Spin conditions in density-matrix bounds: FSiC, (5e, 5o)

The model geometry is Cs, with these bond lengths in Å: Si–C 1.73; Si–F 1.62. Angle: F–Si–C 135°. H is the Coulomb Hamiltonian of 5 electrons in the 5 natural orbitals of a ²A′ CASSCF/cc-pVDZ solution, with 12 inner orbitals (10 a′, 2 a″) kept full. This finite model is defined by its integrals in double precision, and its lower bounds say nothing about the continuum.

Orbitals (Cs labels; main atomic weights):
1 (a″): π(Si–C); C 2p 57%, Si 3p 41%
2 (a′): nonbonding; Si 3s 32%, C 2p 28%, C 2s 21%
3 (a′): in-plane π(Si–C); C 2p 80%, Si 3p 11%
4 (a′): mixed; C 2p 54%, Si 3p 21%
5 (a″): π*(Si–C); Si 3p 54%, C 2p 42%

The determinant Φ with occupations |22100⟩ and unpaired spins up lies at −426.0265 hartree. E is H's lowest doublet eigenvalue, in millihartree (mEh) from there, and −E will be called the correlation energy. How much does each way of imposing the spin tighten the lower bound, and can the bounds order the doublet and the quartet of this H?

Energy bounds are rounded outwards (lower ones down, upper ones up). The gaps and percentages that follow come from the printed numbers.

⟨H⟩ is linear in the one- and two-electron density matrices (the moments), so its minimum under conditions that every state obeys is a lower bound, here certified in interval arithmetic. The minimizing moments are called the optimum. With annihilators a, occupations n = a†a and their total N, ⟨B†B⟩ ≥ 0 for any linear combination B of monomials aa (D), a†a† (Q) or a†a (G). For aaa (T1) or a†aa (T2), the three-electron terms cancel in ⟨B†B + BB†⟩ ≥ 0. T2′ is ⟨B†B + CC†⟩ ≥ 0, where C is of type a†aa and B adds single annihilators to it.

Full CI (39 ²A′ functions) gives a state Ψ with the leading weights |22100⟩ 0.807, |20120⟩ 0.062, |11111⟩ 0.044, |02102⟩ 0.029, |12101⟩ 0.012, |21110⟩ 0.011 and occupations 1.850, 1.771, 1.004, 0.224, 0.151. Ψ proves E ≤ −107.401 and is numerically exact, so a lower bound's gap to that is its own slack. The lowest quartet (⁴A″, led by |12110⟩ 0.887, |01121⟩ 0.043) is at most −57.406 and the lowest sextet (⁶A′, led by |11111⟩ 1.00) is at most 39.8.

With only ⟨X(N − 5)⟩ = 0, for X = 1 or a†a, every spin is admitted. ⟨X(S_z − 1/2)⟩ = 0 admits every S ≥ 1/2. ⟨S²⟩ = 3/4 can also be put on spin-averaged moments. One can also fix ⟨S²⟩ together with any S_z of the doublet. In the top component, S_z = 1/2, which is Ψ's and has 3 ↑ and 2 ↓ electrons, ⟨S₋S₊⟩ = 3/4 − 1/2×3/2 = 0, so ⟨XS₊⟩ = 0 as well.

Lower bounds on E, with gaps over the correlation energy:
imposed | moments | DQG | DQG+T1 | DQG+T1+T2′ | seconds | ⟨S²⟩ at DQG
no spin | 106 | −124.16 (16%) | −112.83 (5.1%) | −108.900 (1.4%) | 0.02/0.04/0.1 | 0.95
S², averaged | 106 | −123.62 (15%) | −112.56 (4.8%) | −108.806 (1.3%) | 0.02/0.04/0.1 | 0.75
S_z = 1/2 alone | 249 | −117.56 (9.5%) | −110.21 (2.6%) | −108.381 (0.91%) | 0.05/0.09/0.4 | 0.91
S², S_z = 1/2, S₊ | 249 | −116.64 (8.6%) | −110.07 (2.5%) | −108.222 (0.76%) | 0.06/0.1/0.4 | 0.75

The top component closes 43% of the averaged DQG gap.

With S_z = 1/2 alone, the DQG optimum breaks ⟨XS₊⟩ = 0 for X = a†₃↓a₃↑.
term of XS₊ | Ψ | that optimum
a†₁↑a†₃↓a₃↑a₁↓ | −0.004 | 0.012
a†₂↑a†₃↓a₃↑a₂↓ | −0.005 | 0.000
n₃↓ − n₃↑n₃↓ | 0.017 | 0.040
a†₃↓a†₄↑a₄↓a₃↑ | −0.003 | 0.014
a†₃↓a†₅↑a₅↓a₃↑ | −0.006 | −0.006
sum | −0.001 (0 before rounding) | 0.060

Even in the top component, the DQG optimum violates T1, for example on orbitals 1 [π(Si–C)] and 5 [π*(Si–C)]. For B = a₅↑a₁↓a₁↑ (braces are anticommutators), {B†, B} = n₁↑n₁↓n₅↑ + (1−n₁↑)(1−n₁↓)(1−n₅↑) = 1 − n₁↑ − n₁↓ − n₅↑ + n₁↑n₁↓ + n₁↑n₅↑ + n₁↓n₅↑ has the mean 0.008 in Ψ, but −0.013 in that optimum. Alone, this inequality gives E ≥ −116.38, closing 2.8% of the gap.

There too, the DQG optimum violates T2, for example on orbitals 1 [π(Si–C)], 2 [nonbonding], 4 [mixed] and 5 [π*(Si–C)]. Take B₁ = a†₂↑a₁↓a₁↑ and B₂ = a†₄↑a₅↑a₁↓.
rounded mean of | Ψ | DQG
{B₁†, B₁} = n₁↑n₁↓(1−n₂↑) + (1−n₁↑)(1−n₁↓)n₂↑ = n₂↑ + n₁↑n₁↓ − n₁↑n₂↑ − n₁↓n₂↑ | 0.107 | 0.094
{B₂†, B₂} = n₁↓(1−n₄↑)n₅↑ + (1−n₁↓)n₄↑(1−n₅↑) | 0.040 | 0.020
{B₁†, B₂} = −[n₁↓ + (1−n₁↓)]a†₁↑a†₄↑a₅↑a₂↑ = −a†₁↑a†₄↑a₅↑a₂↑ | 0.053 | 0.064
In the last column the cross term's size exceeds the Cauchy–Schwarz limit √(0.094×0.020) = 0.043. For B = B₁ − 2B₂, ⟨B†B + BB†⟩ = 0.094 + 4×0.020 − 4×0.064 = −0.082, against 0.055 in Ψ. Alone, this 2×2 block gives E ≥ −116.32, closing 3.5% of the gap.

With averaged moments, the DQG optimum violates T1, for example on orbitals 1 [π(Si–C)] and 5 [π*(Si–C)]. For B = a₅↑a₁↓a₁↑, {B†, B} = n₁↑n₁↓n₅↑ + (1−n₁↑)(1−n₁↓)(1−n₅↑) = 1 − n₁↑ − n₁↓ − n₅↑ + n₁↑n₁↓ + n₁↑n₅↑ + n₁↓n₅↑ has the mean 0.008 in the averaged Ψ, but −0.019 in that optimum.

The quartet is bounded with averaged moments and ⟨S²⟩ = 15/4. With the top component's bounds and the two trial energies, that encloses its height above the doublet.
conditions | quartet ≥ | at least | at most
DQG | −83.6 | −83.6 − (−107.401) = 23.801 | −57.406 − (−116.64) = 59.234
DQG+T1 | −64.36 | −64.36 − (−107.401) = 43.041 | −57.406 − (−110.07) = 52.664
DQG+T1+T2′ | −63.98 | −63.98 − (−107.401) = 43.421 | −57.406 − (−108.222) = 50.816
DQG proves that the doublet is the lower of the two in these orbitals, and the last rung pins the splitting to a width of 7.395, or 15% of the trial energies' difference.